Choosing moments to bound the energy of a six-site cluster with nine bonds in the attractive Hubbard model

The six sites have one orbital each, and the nine bonds are 1–2–3–4–5–6, 1–4, 1–6, 3–5 and 3–6. The Hamiltonian is H = −t Σ hᵢⱼ + U Σ nᵢ↑nᵢ↓, where hᵢⱼ = Σσ (c†ᵢσ cⱼσ + h.c.) hops along a bond. Here t = −1 and U = −2, so energies are in units of |t|.

E₀ is the lowest energy of this finite lattice model with three electrons. Which of 11 families of constraints raise a lower bound on it most cheaply?

Bounds are rounded outwards (lower ones down, upper ones up). Unless stated otherwise, gaps and percentages come from the printed numbers.

The one-electron levels are −2.509, −1.286, 0 (twice), 0.702 and 3.092, so three free electrons leave an open shell, with one in the orbital at −1.286, at a total of −6.30. With the interaction, the best determinant found gives E₀ ≤ −6.91338, and a numerical eigenvector of spin 1/2 over 90 determinants gives E₀ ≤ −7.07131. Their difference, 0.15793, serves as the correlation energy.

A ground state chosen with total Sᶻ = ½ makes the matrix ⟨A†B⟩ positive semidefinite for A, B in any list of operators, and has ⟨A†(Σnᵢ − 3)⟩ = ⟨A†(Sᶻ − ½)⟩ = 0, so the least ⟨H⟩ under these conditions is a lower bound. The first list has 1, cᵢσ, nᵢ, nᵢ↑nᵢ↓, cᵢ↑cᵢ↓, the spins Sᵢ and their adjoints. Operators that lead to an impossible sector are set to annihilate the state. Averaging over the symmetry (4↔6) leaves 155 unknown moments, and the bound is −8.30277, which up to rounding is the free value plus U for one pair. No state has the optimal moments found. They make site 1 empty, single and double with probabilities p₀ = 0.745, p₁ = 0.003 and p₂ = 0.252, for which Cauchy–Schwarz limits √(⟨h₁₂⟩² + ⟨h₁₄⟩² + ⟨h₁₆⟩²) to √(8p₁)(√p₀ + √p₂) = 0.21, yet they have √(0.705² + 0.914² + 0.914²) = 1.47.

At site 1 the equations of motion are
  [c₁↑, H] = c₂↑ + c₄↑ + c₆↑ − 2n₁↓c₁↑,
  [n₁↓c₁↑, H] = −2n₁↓c₁↑ + (n₁↓c₂↑ − S⁻₁c₂↓ + c†₂↓c₁↑c₁↓) + (n₁↓c₄↑ − S⁻₁c₄↓ + c†₄↓c₁↑c₁↓) + (n₁↓c₆↑ − S⁻₁c₆↓ + c†₆↓c₁↑c₁↓).
They suggest some of these 11 candidates, each taken together with adjoints, spin-rotated images and i ↔ j:
- Hubbard operators: nᵢ↓cᵢ↑ on the 6 sites
- spin-flip hops: c†ᵢ↑cⱼ↓ on the 9 bonds
- triplet pairs: cᵢ↑cⱼ↑ on the 9 bonds
- spin-dressed electrons: Sᶻᵢcⱼ↑ + S⁻ᵢcⱼ↓ on the 9 bonds
- pair-dressed holes: c†ⱼ↓cᵢ↑cᵢ↓ on the 9 bonds
- assisted hops: Σσ (nᵢ,−σ − ½)c†ᵢσ cⱼσ on the 9 bonds
- distant charge dressings: nᵢcₖ↑ on the 6 pairs i, k two bonds apart
- distant pair dressings: c†ₖ↓cᵢ↑cᵢ↓ on the 6 pairs i, k two bonds apart
- two-site density matrices: ρ ⪰ 0 on the 9 bonds
- three-site density matrices: ρ ⪰ 0 on the 15 connected triples
- stationarity conditions: ⟨[H, A†B]⟩ = 0, true of any eigenstate, for A and B of the form cᵢ↑ or nᵢ↓cᵢ↑

Each round tries every candidate left. The table gives the share of the remaining gap that it closes, and in brackets the moments that it adds. Of those that close at least 2% and a third of the round's largest share, the best per added moment is kept. A row ends when its family is kept. We stop after six rounds. Figures for sets whose bounds aren't printed use unrounded values.

candidate | round 1 | round 2 | round 3 | round 4 | round 5 | round 6
Hubbard operators | 85% (64) | 79% (28)
spin-flip hops | 47% (233) | 57% (209) | 23% (209) | 15% (188) | 8% (188) | 6% (143)
triplet pairs | 0% (96) | <0.1% (84) | 0% (84) | 0% (84) | 4% (66) | 1% (63)
spin-dressed electrons | 39% (288) | 30% (252) | 42% (330) | 45% (500) | 64% (622) | 86% (655)
pair-dressed holes | 0% (231) | 37% (207) | 64% (291) | 68% (424) | 76% (490)
assisted hops | 36% (344) | 30% (308) | 10% (303) | 3% (282) | 1% (282) | 1% (234)
distant charge dressings | 0% (153) | 9% (153) | 49% (179)
distant pair dressings | 0% (135) | 6% (135) | 37% (177) | 45% (247)
two-site density matrices | 59% (36)
three-site density matrices | 94% (1507) | 85% (1471) | 89% (1443) | 86% (1383) | 87% (1323) | 92% (1068)
stationarity conditions | 0% (82) | 3% (70) | 10% (61) | 6% (61) | 7% (61) | 3% (61)

round | added | moments | largest block | seconds for the kept set | E₀ ≥ | gap/correlation energy
1 | two-site density matrices | 191 | 14 | 0.1 | −7.57785 | 321%
2 | Hubbard operators | 219 | 14 | 0.2 | −7.17689 | 67%
3 | distant charge dressings | 398 | 19 | 0.3 | −7.12477 | 34%
4 | distant pair dressings | 645 | 28 | 0.4 | −7.10090 | 19%
5 | pair-dressed holes | 1135 | 40 | 1.1 | −7.07843 | 4.5%
6 | spin-dressed electrons | 1790 | 52 | 4.4 | −7.07234 | 0.65%

The pair-dressed holes work together with the two-site density matrices: they raise the bound by under 0.001 in round 1, but by 0.187 in round 2. Once the Hubbard operators are in, the gain from three-site density matrices falls from 0.431 to 0.094. Leaving one family out of the final set multiplies its gap by 2.5 (two-site density matrices), 82 (Hubbard operators), 6.1 (distant charge dressings), 3.4 (distant pair dressings), 10 (pair-dressed holes) and 6.9 (spin-dressed electrons).

Here are some uncertified moments of the optima found, beside the symmetry-averaged trial state's. Some spin correlations are left out.

moment | round 1 | round 2 | round 6 | trial state
⟨n₁⟩ | 0.451 | 0.468 | 0.497 | 0.496
⟨n₂⟩ | 0.368 | 0.390 | 0.392 | 0.391
⟨n₃⟩ | 0.642 | 0.656 | 0.700 | 0.700
⟨n₄⟩ | 0.459 | 0.455 | 0.441 | 0.441
⟨n₅⟩ | 0.622 | 0.575 | 0.529 | 0.530
⟨n₁↑n₁↓⟩ | 0.135 | 0.092 | 0.091 | 0.091
⟨n₂↑n₂↓⟩ | 0.069 | 0.068 | 0.058 | 0.058
⟨n₃↑n₃↓⟩ | 0.168 | 0.156 | 0.147 | 0.147
⟨n₄↑n₄↓⟩ | 0.153 | 0.104 | 0.078 | 0.078
⟨n₅↑n₅↓⟩ | 0.088 | 0.081 | 0.031 | 0.031
⟨h₁₂⟩ | −0.643 | −0.628 | −0.631 | −0.631
⟨h₁₄⟩ | −0.808 | −0.825 | −0.882 | −0.883
⟨h₂₃⟩ | −0.914 | −0.968 | −1.006 | −1.007
⟨h₃₄⟩ | −0.523 | −0.505 | −0.534 | −0.534
⟨h₃₅⟩ | −0.451 | −0.406 | −0.405 | −0.406
⟨S₁·S₂⟩ | – | – | −0.034 | −0.034
⟨S₁·S₄⟩ | – | – | −0.061 | −0.061
⟨S₂·S₃⟩ | – | – | −0.066 | −0.066
⟨S₃·S₄⟩ | – | – | −0.022 | −0.022

The mean occupations per one-electron orbital, each rounded on its own, are:

level | round 1 | round 2 | round 6 | trial state
−2.509 | 1.877 | 1.863 | 1.942 | 1.943
−1.286 | 1.056 | 1.021 | 0.987 | 0.988
0.000 | 0.026 | 0.047 | 0.024 | 0.023
0.702 | 0.010 | 0.020 | 0.015 | 0.015
3.092 | 0.004 | 0.003 | 0.008 | 0.009

With the multipliers checked in interval arithmetic, the families kept give −7.07234 ≤ E₀ ≤ −7.07131. For other values of U, here is the bracket with the first list and Hubbard operators, and the share of it that one more family closes.

U | −8 | 1 | 2 | 4 | 8 | 16
E₀ ≤ | −11.453 | −6.043 | −5.845 | −5.572 | −5.282 | −5.050
E₀ ≥ | −12.424 | −6.065 | −5.905 | −5.714 | −5.545 | −5.431
spin-flip hops | 3% | 0% | <0.1% | 2% | 1% | 1%
triplet pairs | 0% | 0% | 0% | 0% | 0% | 0%
spin-dressed electrons | 17% | 58% | 58% | 59% | 60% | 61%
pair-dressed holes | 22% | 46% | 40% | 34% | 25% | 15%
assisted hops | 5% | 0% | 0% | 1% | 4% | 6%
distant charge dressings | 13% | 31% | 28% | 25% | 20% | 14%
distant pair dressings | 16% | 28% | 24% | 19% | 12% | 6%
two-site density matrices | 29% | 46% | 46% | 43% | 34% | 20%
three-site density matrices | 77% | 89% | 86% | 83% | 79% | 73%
stationarity conditions | 4% | 8% | 9% | 11% | 12% | 10%